Gap of an Ising-like XXZ ferromagnet on the square lattice

Spins ½ sit on the square lattice (each site has 4 neighbours). H sums a term h over the bonds: P + (3/2)Q, where P projects on |↑↑⟩ − |↓↓⟩ and Q on the singlet. Bound the least nonzero level Δ in the limit of large tori.

All bounds are rounded outwards (lower ones down, upper ones up). The percentage width comes from the printed bounds.

In Pauli matrices, h = 5/8 − (5/8)XX′ − (1/8)YY′ − (1/8)ZZ′. The two uniform products of |↑⟩ ± |↓⟩ have zero energy, and overlap by 0 per site.

Upper bounds. Call one ground state's spin 0 and the orthogonal spin 1. Then h gives 01 the energy 5/4, with amplitude −1/4 for 01 ↔ 10. Waves of a few flips become orthogonal to both ground states on large tori. One flip spread evenly over all sites costs 4 × 1 = 4.

Lower bounds come from H² ≥ γH. In H², products of disjoint bonds are ≥ 0, and adjacent ones obey {h,h′} ≥ −c(h + h′), with c set by the worse parity sector of three spins:
on ↑↑↑, ↓↓↑, ↓↑↓, ↑↓↓: h + h′ = [[4,−2,0,−2], [−2,5,−3,0], [0,−3,6,−3], [−2,0,−3,5]]/4, {h,h′} = [[8,−10,12,−10], [−10,12,−15,13], [12,−15,18,−15], [−10,13,−15,12]]/16, c = 1/20
Also h ≤ h² ≤ (3/2)h. So each bond is left with γ = 1 − 6 × 0.05, and Δ ≥ 7/10.

Knabe's argument squares the star of bonds at each site, which counts each adjacent pair once and each h² twice. The star of 4 has gap (25 − √241)/8 ≥ 1.184. Then each bond is left with γ = 1.184 + 1.184 − 3/2, and Δ ≥ 0.868.
The squares of bonds have gap 2. Square each instead, correct the count of h², and pay c for the adjacent pairs left over. Then each bond is left with γ = 2 × 2 − 3/2 − 2 × 0.05, and Δ ≥ 12/5.

A semidefinite program instead splits H² − γH, sharing out its nearby products and each P and Q among clusters so that every cluster's operator is ≥ 0:
clusters added | shapes so far | unknown weights | Δ ≥ | seconds
three connected sites | 2 | 4 | 0.999 | 0.02
a site with its neighbours and all their mutual bonds | 3 | 8 | 1.19 | 0.04
loops of 4 sites | 4 | 12 | 3.35 | 0.05
all connected sets of 4 | 8 | 39 | 3.54 | 0.1
all connected sets of 5 | 19 | 165 | 3.69 | 0.4
two loops with a common bond, up to 7 sites | 20 | 179 | 3.99998 | 0.4
Without the products of disjoint bonds, the last row would give 1.19.

So 3.99998 ≤ Δ ≤ 4, a width of under 0.001% of the upper bound.